A particle in a wavy disc with the harmonics 2 and 3

A hard wall follows (ρ cos t, ρ sin t), with ρ = 1 − 0.2 cos 2t + 0.1 cos 3t. Bound the lowest eigenvalue λ of the continuum −∇² inside.

Bounds, including those on the sums u and v, are rounded outwards (lower ones down, upper ones up). Percentages come from the printed bounds.

The area is 1.025π, so Faber–Krahn gives λ ≥ 5.642. In polar coordinates, these two sums solve −∇²ψ = k²ψ exactly, for k = 2.39 and 2.61:

u = J₀(2.39r) − 0.01 J₁(2.39r) cos θ − 0.56 J₂(2.39r) cos 2θ + 0.58 J₃(2.39r) cos 3θ
v = J₀(2.61r) + 0.18 J₁(2.61r) cos θ − 0.57 J₂(2.61r) cos 2θ + 0.42 J₃(2.61r) cos 3θ

Along the part of the wall that symmetry doesn't repeat, with each term rounded to four decimals and left out if that gives zero:

t | r | u on the wall | v on the wall
0° | 0.900 | 0.1378 − 0.0056 − 0.2157 + 0.0893 = 0.0058 | 0.0293 + 0.0955 − 0.2408 + 0.0793 = −0.0367
15° | 0.898 | 0.1411 − 0.0054 − 0.1862 + 0.0627 = 0.0122 | 0.0328 + 0.0925 − 0.2080 + 0.0557 = −0.0270
30° | 0.900 | 0.1378 − 0.0049 − 0.1079 = 0.0250 | 0.0293 + 0.0827 − 0.1204 = −0.0084
45° | 0.929 | 0.0987 − 0.0039 − 0.0681 = 0.0267 | −0.0107 + 0.0655 − 0.0602 = −0.0054
60° | 1.000 | 0.0077 − 0.0026 + 0.1202 − 0.1138 = 0.0115 | −0.1015 + 0.0421 + 0.1311 − 0.0996 = −0.0279
75° | 1.102 | −0.1131 − 0.0012 + 0.2245 − 0.0992 = 0.0110 | −0.2158 + 0.0179 + 0.2380 − 0.0852 = −0.0451
90° | 1.200 | −0.2121 + 0.2698 = 0.0577 | −0.3015 + 0.2768 = −0.0247
105° | 1.244 | −0.2507 + 0.0009 + 0.2355 + 0.1248 = 0.1105 | −0.3319 − 0.0113 + 0.2376 + 0.1041 = −0.0015
120° | 1.200 | −0.2121 + 0.0019 + 0.1349 + 0.1654 = 0.0901 | −0.3015 − 0.0260 + 0.1384 + 0.1394 = −0.0497
135° | 1.071 | −0.0773 + 0.0034 + 0.0933 = 0.0194 | −0.1828 − 0.0524 + 0.0807 = −0.1545
150° | 0.900 | 0.1378 + 0.0049 − 0.1079 = 0.0348 | 0.0293 − 0.0827 − 0.1204 = −0.1738
165° | 0.756 | 0.3359 + 0.0056 − 0.1493 − 0.0409 = 0.1513 | 0.2393 − 0.1005 − 0.1712 − 0.0370 = −0.0694
180° | 0.700 | 0.4136 + 0.0058 − 0.1540 − 0.0473 = 0.2181 | 0.3243 − 0.1047 − 0.1782 − 0.0431 = −0.0017

A fine grid with a bound on the second derivative proves u ≥ 0.0056 and v ≤ −0.0014 on the whole wall. As v(0) = 1, a nodal domain of v lies inside, so λ ≤ 2.61² = 6.8121. If u were negative somewhere inside, that nodal domain would have the level 2.39², and so by Faber–Krahn an area of at least 1.012π. For r ≤ 0.15, |Jₘ(x)| ≤ (x/2)ᵐ/m! gives u ≥ J₀(0.3585) − 0.012 > 0. The remaining area 1.0025π is too small. So u is positive, and by Barta λ ≥ 2.39² = 5.7121. Linear programs for the coefficients, which must leave a margin for the gaps in the grid, give:

highest order | lower | upper | gap/upper | time
0 | 3.7 | 11.9 | 69% | 0.2 s
1 | 4.01 | 8.91 | 55% | 0.3 s
2 | 4.98 | 7.52 | 34% | 0.3 s
4 | 5.79 | 6.79 | 15% | 0.4 s
7 | 6.08 | 6.47 | 6.0% | 0.5 s
11 | 6.18 | 6.36 | 2.8% | 0.7 s
17 | 6.230 | 6.309 | 1.3% | 1.4 s

The best lower bound, 6.230, beats Faber–Krahn by 10%.